Anisotropic Rabi model with a Stark term: which of two sectors lies lower

A doublet (σz = ±1, σ₊ = σ₋† = |↑⟩⟨↓|) couples to an untruncated oscillator a. In units of a's quantum,
H = a†a + σz + 0.1σz a†a + 0.2(aσ₊ + a†σ₋) + 1.5(a†σ₊ + aσ₋).
E₁ is the lowest energy among the states that H connects to |0,↓⟩ (no quanta), and E₂ the same for |0,↑⟩. Enclose E₂ − E₁.

Bounds are rounded outwards (lower ones down, upper ones up), and pivots are rounded down. Gaps come from the printed numbers.

First sector. aσ₊ annihilates |0,↓⟩, and a†σ₊ and a†σ₋ alternately generate |0,↓⟩, |1,↑⟩, |2,↓⟩, |3,↑⟩, |4,↓⟩, …. In this chain d(n) = ⟨n|H|n⟩ and β(n) = ⟨n−1|H|n⟩², counting sites from 0.
|2j,↓⟩: d(2j) = 2j − 1 − 0.1(2j) = 1.8j − 1, β(2j) = 0.04(2j).
|2j+1,↑⟩: d(2j+1) = (2j+1) + 1 + 0.1(2j+1) = 2.2j + 2.1, β(2j+1) = 2.25(2j+1).
Thus d = −1, 2.1, 0.8, 4.3, 2.6, 6.5, 4.4, 8.7, … and β = 0, 2.25, 0.08, 6.75, 0.16, 11.25, 0.24, 15.75, ….

Second sector. aσ₋ annihilates |0,↑⟩, and a†σ₋ and a†σ₊ alternately generate |0,↑⟩, |1,↓⟩, |2,↑⟩, |3,↓⟩, |4,↑⟩, ….
|2j,↑⟩: d(2j) = 2j + 1 + 0.1(2j) = 2.2j + 1, β(2j) = 2.25(2j).
|2j+1,↓⟩: d(2j+1) = (2j+1) − 1 − 0.1(2j+1) = 1.8j − 0.1, β(2j+1) = 0.04(2j+1).
Thus d = 1, −0.1, 3.2, 1.7, 5.4, 3.5, 7.6, 5.3, … and β = 0, 0.04, 4.5, 0.12, 9, 0.2, 13.5, 0.28, ….

In the first sector, ψ = (20, −8, 2, −1) has Σψ² = 469 and Σdψ² = −400 + 134.4 + 3.2 + 4.3 = −258.1, and the links subtract 2(160√2.25 + 16√0.08 + 2√6.75) ≥ 499.44, so ⟨H⟩ ≤ (−258.1 − 499.44)/469 ≤ −1.615. For any weight q > 0, a link can lower the energy by at most qψ(n)² + (β/q)ψ(n−1)², by a completed square. So H ≥ diag R, with R(n) = d(n) − q(n) − β(n+1)/q(n+1) and q(0) = 0. In the second sector, q(2j) = 2j and q(2j+1) = 0.2(2j+1) give
R(2j) = 2.2j + 1 − 2j − 0.2 = 0.2j + 0.8,
R(2j+1) = 1.8j − 0.1 − 0.2(2j+1) − 2.25 = 1.4j − 2.55.
Beyond site 4, R(n) ≥ R(5) = 0.25 ≥ x = −1.169, so there the pivots of H − x, eliminated inwards by p(n) = d(n) − x − β(n+1)/p(n+1), are at least q(n). From q(5) = 1, rounding down:
p(4): 6.569 − 0.2/1 → 6.369
p(3): 2.869 − 9/6.369 → 1.455
p(2): 4.369 − 0.12/1.455 → 4.286
p(1): 1.069 − 4.5/4.286 → 0.019
p(0): 2.169 − 0.04/0.019 → 0.063
All are positive, so E₂ ≥ −1.169 > −1.615 ≥ E₁.

Conversely, for E₂, ψ = (2, −20, 10, −2, 1) has Σψ² = 509 and Σdψ² = 4 − 40 + 320 + 6.8 + 5.4 = 296.2, and the links subtract 2(40√0.04 + 200√4.5 + 20√0.12 + 2√9) ≥ 890.38, so ⟨H⟩ ≤ (296.2 − 890.38)/509 ≤ −1.167. For E₁, q(2j) = 0.064(2j) and q(2j+1) = 2j+1 give
R(2j) = 1.8j − 1 − 0.064(2j) − 2.25 = 1.672j − 3.25,
R(2j+1) = 2.2j + 2.1 − (2j+1) − 0.625 = 0.2j + 0.475.
Beyond site 3, R(n) ≥ R(4) = 0.094 ≥ x = −1.618, and from q(4) = 0.256:
p(3): 5.918 − 0.16/0.256 → 5.293
p(2): 2.418 − 6.75/5.293 → 1.142
p(1): 3.718 − 0.08/1.142 → 3.647
p(0): 0.618 − 2.25/3.647 → 0.001
Hence 0.446 ≤ E₂ − E₁ ≤ −1.167 + 1.618 = 0.451.

With more digits, and the two gaps' sum relative to the splitting of about 0.448:
last site kept | E₁ | E₂ | both gaps/splitting | decided | time
1 | [−1.71, −1.60] | [−2.37, −0.13] | 5.2 | no | 6 ms
2 | [−1.664, −1.611] | [−1.192, −1.152] | 0.21 | yes | 6 ms
3 | [−1.6170, −1.6159] | [−1.190, −1.160] | 0.069 | yes | 7 ms
4 | [−1.616020, −1.615957] | [−1.16840, −1.16793] | 0.0012 | yes | 6 ms
6 | [−1.61598425, −1.61598412] | [−1.1680791, −1.1680774] | 4.1e-6 | yes | 7 ms
So 0.4479050 ≤ E₂ − E₁ ≤ 0.4479069 from the last row, against 0.9 without the coupling. The last row's upper states have ⟨a†a⟩ ≈ 0.162 and ⟨σz⟩ ≈ −0.711, against ⟨a†a⟩ ≈ 1.21 and ⟨σz⟩ ≈ −0.596 (uncertified).

With the couplings scaled by λ:
λ | E₂ − E₁
0.25 | [0.859, 0.860]
0.5 | [0.753, 0.754]
0.75 | [0.609, 0.610]
1 | [0.447, 0.448]
1.25 | [0.280, 0.281]
1.5 | [0.119, 0.120]
2 | [−0.00881, −0.00880]
Both levels are continuous in λ, so they cross between λ = 1.5 and 2.